Sums of squares for the compass chain in a field

Each cell n ∈ ℤ has two spins ½, with Pauli matrices (Xₙ, Yₙ, Zₙ) and (X′ₙ, Y′ₙ, Z′ₙ), and

H = Σₙ [−XₙX′ₙ − Z′ₙZₙ₊₁ − Zₙ − Z′ₙ].

Bound the ground-state energy per cell, e, by writing H as a constant plus squares.

Bounds are rounded outwards (lower ones down, upper ones up), but values after ≈ are rounded to the nearest. Gaps come from the printed numbers.

Term by term, e ≥ −4. Anticommuting terms do better: (−X₁X′₁ − Z′₁Z₂)² = 2, which leaves −Z₁ and −Z′₁, so e ≥ −1 − 1 − √2 ≥ −3.415.

A square A†A has a nonnegative mean, and a Pauli string's lies in [−1, 1]. Write ≃ for equality once summed over translates.
A = 3 − Z₂ − Z′₂ − Z′₁Z₂ − X₂X′₂ has A†A = 13 + 2Z′₁ − 6Z₂ − 6Z′₂ − 6Z′₁Z₂ − 6X₂X′₂ + 2Z₂Z′₂ + 2Z′₁Z₂Z′₂ ≃ 13 − 6Z₁ − 4Z′₁ − 6X₁X′₁ + 2Z₁Z′₁ − 6Z′₁Z₂ + 2Z′₁Z₂Z′₂.
The summand of H is then ≃ (1/6) A†A − 13/6 − (1/3) Z′₁ − (1/3) Z₁Z′₁ − (1/3) Z′₁Z₂Z′₂, so e ≥ −13/6 − 1/3 − 1/3 − 1/3 = −19/6 ≈ −3.1667.

A better choice:
B = 11 − 8Z′₁ − 3X₁X′₁ − 3Z′₁Z₂ + iY₂X′₂ has B†B = 204 − 176Z′₁ + 48Z₂ − 66X₁X′₁ − 66Z′₁Z₂ − 6Z′₁X₂X′₂ ≃ 204 + 48Z₁ − 176Z′₁ − 66X₁X′₁ − 66Z′₁Z₂ − 6Z′₁X₂X′₂.
C = 7 + Z′₁ − 5Z₂ − 2Z′₁Z₂ − 6X₂X′₂ − 4iY₂X′₂ has C†C = 131 + 34Z′₁ − 122Z₂ − 38Z′₁Z₂ − 44X₂X′₂ + 4Z′₁X₂X′₂ ≃ 131 − 122Z₁ + 34Z′₁ − 44X₁X′₁ − 38Z′₁Z₂ + 4Z′₁X₂X′₂.
The summand of H is then ≃ 0.00767 B†B + 0.0112 C†C − 3.03188 − 0.00176 Z₁ − 0.03088 Z′₁ − 0.00098 X₁X′₁ − 0.06818 Z′₁Z₂ + 0.00122 Z′₁X₂X′₂, so e ≥ −3.1349, after subtracting the sizes of the leftover strings.

Matrix-product states of bond dimension χ give e ≤ −3.124321 (χ = 2 to 32). From its unrounded means, the best has ⟨B†B⟩ = 0.25 and ⟨C†C⟩ = 0.115. With their weights these contribute 0.0019 + 0.0013 = 0.0032 to its excess of about 0.0106 over −3.1349, and the leftover strings the rest. The best product state found has −3.000000, which puts the correlation energy at about 0.124321. Gaps to −3.124321 below are fractions of that.

A semidefinite program finds the best squares built from all strings, of limited length, in a window of sites (ordered 1, 1′, 2, …), with leftover terms of H bounded by their size:

most factors | most sites spanned | window | strings | e ≥ | gap | time
1 | 1 | 4 | 13 | −3.237 | 91% | 0.02 s
1 | 1 | 12 | 37 | −3.237 | 91% | 0.02 s
2 | 2 | 4 | 40 | −3.12489 | 0.46% | 0.03 s
2 | 2 | 10 | 112 | −3.12445 | 0.10% | 0.06 s
2 | 3 | 6 | 100 | −3.124344 | 0.019% | 0.05 s
3 | 3 | 4 | 112 | −3.12489 | 0.46% | 0.04 s
3 | 3 | 6 | 208 | −3.124329 | 0.0064% | 0.1 s
2 | 3 | 10 | 184 | −3.124340 | 0.015% | 0.09 s
3 | 3 | 8 | 304 | −3.124322 | 0.00080% | 0.2 s

So −3.124322 ≤ e ≤ −3.124321. The lower bound comes from the row (3, 3, 8), by a separate certificate that is not printed.

uncertified mean | best row's optimum | trial state
XₙX′ₙ | 0.247 | 0.247
Z′ₙZₙ₊₁ | 0.939 | 0.939
Zₙ | 0.969 | 0.969
Z′ₙ | 0.969 | 0.969
Z′ₙXₙ₊₁X′ₙ₊₁ | 0.237 | 0.237